Two coupled potential curves

(a) A particle on the line with two internal states has H = −d²/dx² + [[V₁, C], [C, V₂]] (ħ²/2m = 1), with V₁ = x² + 2x, V₂ = 4x² − 2x and C = 2x. Enclose its lowest energy E₀.
(b) As in (a), with V₁ = x² + 4x.

Bounds are rounded outwards (lower ones down, upper ones up). Gaps and percentages come from the rounded numbers as printed.

(a) Each channel obeys −d²/dx² ≥ W′ − W² with a W of its own. So with Uᵢ = Vᵢ + Wᵢ′ − Wᵢ², H ≥ E if U₁ > E and (U₁ − E)(U₂ − E) ≥ C² everywhere.

Take W₁ = W₂ = 2x/3 + 2/3, and E = −1. Then
  U₁ − E = 5x²/9 + 10x/9 + 11/9 = (5/9)(x + 1)² + 2/3
  U₂ − E = 32x²/9 − 26x/9 + 11/9
  (U₁ − E)(U₂ − E) − C² = 160x⁴/81 + 190x³/81 − 59x²/27 − 176x/81 + 121/81 = (160/81)(x² + 19x/32 − 4/5)² + (80/837)(x − 31/20)² + 1637x²/8928
so E₀ ≥ −1.

Take W₁ = 5x/6 + 5/6 and W₂ = x/3, and E = −5/6. Then
  U₁ − E = 11x²/36 + 11x/18 + 35/36 = (11/36)(x + 1)² + 2/3
  U₂ − E = 35x²/9 − 2x + 7/6
  (U₁ − E)(U₂ − E) − C² = 385x⁴/324 + 143x³/81 − 703x²/648 − 133x/108 + 245/216 = (385/324)(x² + 26x/35 − 3/4)² + (20/4347)(x + 161/16)² + 77x²/2070
so E₀ ≥ −5/6 > −0.834.

Upper bound. Put exp(−a(x − bᵢ)²/2) in channel i, with overlap exp(−a(b₁ − b₂)²/4). For a = 1, b₁ = −5/4 and b₂ = −1, the channels' energies are 1/2 + 1/2 − 15/16 = 1/16 and 1/2 + 2 + 6 = 17/2, and their coupling is −9e^(−1/64)/4. So E₀ ≤ 137/32 − √((135/32)² + 81e^(−1/32)/16) < −0.483.

So −0.834 ≤ E₀ ≤ −0.483, a gap of 33% of the height above the lower adiabatic curve's minimum (1.06). Numerically (uncertified) E₀ ≈ −0.4963. On the same scale the lower bounds −1.000 and −0.834 miss it by 48% and 32%, and the upper by 1.3%.

(b) Take W₁ = W₂ = 3x/4 + 8/5, and E = −4. Then
  U₁ − E = 7x²/16 + 8x/5 + 219/100 = (7/16)(x + 64/35)² + 509/700
  U₂ − E = 55x²/16 − 22x/5 + 219/100
  (U₁ − E)(U₂ − E) − C² = 385x⁴/256 + 143x³/40 − 2043x²/800 − 1533x/250 + 47961/10000 = (x − 4/5)²[(385/256)(x + 348/175)² + 66/875] + (1/32)(x − 648/125)² + 25473/250000
so E₀ ≥ −4.

For a = 1, b₁ = −2 and b₂ = −7/4, the channels' energies are 1/2 + 1/2 − 4 = −3 and 1/2 + 2 + 63/4 = 73/4, and their coupling is −15e^(−1/64)/4. So E₀ ≤ 61/8 − √((85/8)² + 225e^(−1/32)/16) < −3.623.

So −4.000 ≤ E₀ ≤ −3.623, a gap of 37% of the height above the lower adiabatic curve's minimum (1.02). Numerically (uncertified) E₀ ≈ −3.6339. On the same scale the lower bound misses it by 36%, and the upper by 1.1%.